Where Temple's bound loses for ¹A₁′, ³E′ and ¹E′ in He₆¹⁰⁺ (triangle with its midpoints, R = 1.25 bohr)

Two electrons move in the continuum around fixed nuclei: He(1), He(2) and He(3) form an equilateral triangle of side 2R, and He(4), He(5) and He(6) are the midpoints of the sides opposite them, in that order, where R = 1.25. In atomic units Ĥ = h₁ + h₂ + 1/r₁₂, with h = −∇²/2 − 2/r_He(1) − 2/r_He(2) − 2/r_He(3) − 2/r_He(4) − 2/r_He(5) − 2/r_He(6). Energies omit the nuclear repulsion, 9·4/1.25 + 3·4/2.165 + 3·4/2.5 ≈ 39.143. The point group is D3h, with He(1) at (1.44, 0, 0) and He(4) at (−0.72, 0, 0) and the others placed by symmetry. In each of the sectors ¹A₁′ (totally symmetric), ³E′ (transforming like x) and ¹E′, the levels are E₀ ≤ E₁ ≤ …, with each multiplet counted once. How is a trial function's residual spread over kinetic energy, and what does weighting it gain?

Bounds are rounded outwards (lower ones and ρ down, upper ones up), and gaps and percentages come from the printed numbers. Gaps, w and w·m are rounded up, and shares of ‖r‖² down.

Certified lower bounds on the levels of h include −10.202 (1a₁′), −8.613 (1e′), −7.049 (2e′) and −6.967 (2a₁′). Their sums bound the levels of Ĥ, as the repulsion is positive. Bazley's projection, 1/r₁₂ ≥ (Q r₁₂ Q)⁻¹ with Q spanned by the pairs of 32 orbitals, restores part of it:

sector | some low configurations without repulsion | Bazley's E₀ ≥ | Bazley's E₁ ≥
¹A₁′ | (1a₁′)² −20.404, (1e′)² −17.226, 1a₁′ 2a₁′ −17.169 | −19.370 | −16.443
³E′ | 1a₁′ 1e′ −18.815, 1a₁′ 2e′ −17.251, 1e′ 2e′ −15.662 | −18.098 | −16.540
¹E′ | 1a₁′ 1e′ −18.815, 1a₁′ 2e′ −17.251, (1e′)² −17.226 | −17.746 | −16.648

For a normalized ψ of K symmetrized correlated Gaussians, λ = ⟨Ĥ⟩ is an upper bound and r = (Ĥ − λ)ψ is the residual. If λ < ρ ≤ E₁, then (Ĥ − E₀)(Ĥ − ρ) ≥ 0, which gives Temple's E₀ ≥ λ − ‖r‖²/(ρ − λ). Even with half its kinetic energy, h is certified to stay above −13.2. So with T the electrons' kinetic energy and any s > 0, Ĥ + c ≥ (T + s)/2 for c = 26.4 + s/2. Dividing the product by Ĥ + c discounts the residual's short wavelengths, and gives the weighted bound E₀ ≥ λ − μ(ρ + c)/(ρ − λ) for a certified μ ≥ 2⟨r|(T + s)⁻¹|r⟩. Both norms are rounded up far enough to cover the rounding of λ.

Both norms come from m(t) = ⟨r|exp(−tT)|r⟩, in which kinetic energies above about 1/t are damped: ‖r‖² = m(0), and μ must be at least 2∫exp(−st)m(t)dt over t > 0. That integrand is convex, so trapezoids overestimate it, and any μ ≥ Σ w·m will do. The weight w is exp(−st) times the lengths of the intervals beside t, with 2/s for the unbounded one. Each sector's first table has m for several bases, and that sum for the largest, all rounded up. Its second compares some smaller bases' gaps with their error, estimated by the height δ of their λ above the best one.

¹A₁′ has ρ = −16.443, s = 5 and c = 28.9:

t | m, K = 8 | m, K = 32 | m, K = 128 | w | w·m
0 | 4.34 | 1.68 | 0.271 | 2.00×10⁻⁵ | 5.42×10⁻⁶
2×10⁻⁵ | not computed | not computed | 0.0191 | 0.000100 | 1.91×10⁻⁶
0.0001 | not computed | 0.422 | 0.00665 | 0.000480 | 3.20×10⁻⁶
0.0005 | 1.58 | 0.145 | 0.00207 | 0.00190 | 3.94×10⁻⁶
0.002 | 0.838 | 0.0568 | 0.000809 | 0.00941 | 7.62×10⁻⁶
0.01 | 0.377 | 0.0161 | 0.000237 | 0.0457 | 1.09×10⁻⁵
0.05 | 0.0958 | 0.00303 | 3.80×10⁻⁵ | 0.148 | 5.63×10⁻⁶
0.2 | 0.00998 | 0.000363 | 2.89×10⁻⁶ | 0.203 | 5.87×10⁻⁷

The sum is at most 3.93×10⁻⁵. With μ = 3.93×10⁻⁵ and λ = −19.325595 the gap is 3.93×10⁻⁵·12.457/2.882595 ≤ 0.000170, against Temple's 0.271/2.882595 ≤ 0.0941. So E₀ ∈ [−19.325765, −19.325595].

K | λ | δ | ‖r‖² | μ | Temple gap/δ | weighted gap/δ
1 | −18.917 | 0.409 | 12.0 | 0.579 | 12 | 7.1
2 | −19.164 | 0.162 | 10.2 | 0.273 | 23 | 7.7
4 | −19.257 | 0.0686 | 7.38 | 0.123 | 38 | 7.9
8 | −19.301 | 0.0246 | 4.34 | 0.0466 | 62 | 8.3
16 | −19.3197 | 0.00590 | 3.18 | 0.0137 | 187 | 10

³E′ has ρ = −16.54, s = 5 and c = 28.9:

t | m, K = 8 | m, K = 32 | m, K = 128 | w | w·m
0 | 7.43 | 2.50 | 0.515 | 2.00×10⁻⁵ | 1.03×10⁻⁵
2×10⁻⁵ | not computed | not computed | 0.0866 | 0.000100 | 8.66×10⁻⁶
0.0001 | not computed | 0.924 | 0.0342 | 0.000480 | 1.65×10⁻⁵
0.0005 | 4.02 | 0.372 | 0.0109 | 0.00190 | 2.08×10⁻⁵
0.002 | 2.17 | 0.172 | 0.00392 | 0.00941 | 3.69×10⁻⁵
0.01 | 0.706 | 0.0569 | 0.00112 | 0.0457 | 5.12×10⁻⁵
0.05 | 0.169 | 0.0117 | 0.000201 | 0.148 | 2.98×10⁻⁵
0.2 | 0.0278 | 0.00122 | 1.83×10⁻⁵ | 0.203 | 3.72×10⁻⁶

The sum is at most 0.000178. With μ = 0.000179 and λ = −18.08579 the gap is 0.000179·12.36/1.54579 ≤ 0.00144, against Temple's 0.515/1.54579 ≤ 0.334. So E₀ ∈ [−18.08723, −18.08579].

K | λ | δ | ‖r‖² | μ | Temple gap/δ | weighted gap/δ
2 | −17.793 | 0.293 | 11.4 | 0.364 | 31 | 12
4 | −17.947 | 0.139 | 8.68 | 0.205 | 44 | 13
8 | −18.035 | 0.0508 | 7.43 | 0.0949 | 98 | 15
16 | −18.071 | 0.0148 | 4.42 | 0.0296 | 195 | 16
32 | −18.0823 | 0.00349 | 2.50 | 0.00760 | 464 | 17

¹E′ has ρ = −16.648, s = 5 and c = 28.9:

t | m, K = 8 | m, K = 32 | m, K = 128 | w | w·m
0 | 7.79 | 2.75 | 0.545 | 2.00×10⁻⁵ | 1.09×10⁻⁵
2×10⁻⁵ | not computed | not computed | 0.117 | 0.000100 | 1.17×10⁻⁵
0.0001 | not computed | not computed | 0.0504 | 0.000480 | 2.42×10⁻⁵
0.0005 | not computed | 0.568 | 0.0158 | 0.00190 | 3.01×10⁻⁵
0.002 | 2.67 | 0.254 | 0.00584 | 0.00941 | 5.50×10⁻⁵
0.01 | 0.986 | 0.0847 | 0.00176 | 0.0457 | 8.05×10⁻⁵
0.05 | 0.240 | 0.0187 | 0.000329 | 0.148 | 4.87×10⁻⁵
0.2 | 0.0268 | 0.00211 | 2.95×10⁻⁵ | 0.203 | 5.99×10⁻⁶

The sum is at most 0.000268. With μ = 0.000268 and λ = −17.68534 the gap is 0.000268·12.252/1.03734 ≤ 0.00317, against Temple's 0.545/1.03734 ≤ 0.526. So E₀ ∈ [−17.68851, −17.68534].

K | λ | δ | ‖r‖² | μ | Temple gap/δ | weighted gap/δ
1 | −17.041 | 0.644 | 12.5 | 0.773 | 49 | 37
2 | −17.328 | 0.357 | 10.9 | 0.423 | 45 | 21
4 | −17.502 | 0.183 | 9.99 | 0.272 | 64 | 21
8 | −17.612 | 0.0733 | 7.79 | 0.128 | 110 | 22
16 | −17.660 | 0.0253 | 4.66 | 0.0448 | 182 | 21

At most 2.72 m(t) of ‖r‖² can lie at kinetic energies T < 1/t, so the rest lies higher. That share is shown for the largest basis, using a lower bound on its ‖r‖². The table also gives the factors by which the error and the two norms fall as K grows, and the enclosure's width relative to the ionization energy (the ion's ground energy, from a separate trial function, less this level's upper bound: −10.200 + 19.325 = 9.125 for ¹A₁′, −10.200 + 18.085 = 7.885 for ³E′, −10.200 + 17.685 = 7.485 for ¹E′).

sector | share of ‖r‖² | K | δ falls by | μ by | ‖r‖² by | width | seconds for the largest basis
¹A₁′ | 1 − 2.72·0.0191/0.270 ≥ 80% at T > 50000 | 4 → 16 | 12 | 9.0 | 2.3 | 0.0019% | 66
³E′ | 1 − 2.72·0.0342/0.514 ≥ 81% at T > 10000 | 8 → 32 | 15 | 12 | 3.0 | 0.018% | 68
¹E′ | 1 − 2.72·0.0504/0.544 ≥ 74% at T > 10000 | 4 → 16 | 7.2 | 6.1 | 2.1 | 0.042% | 68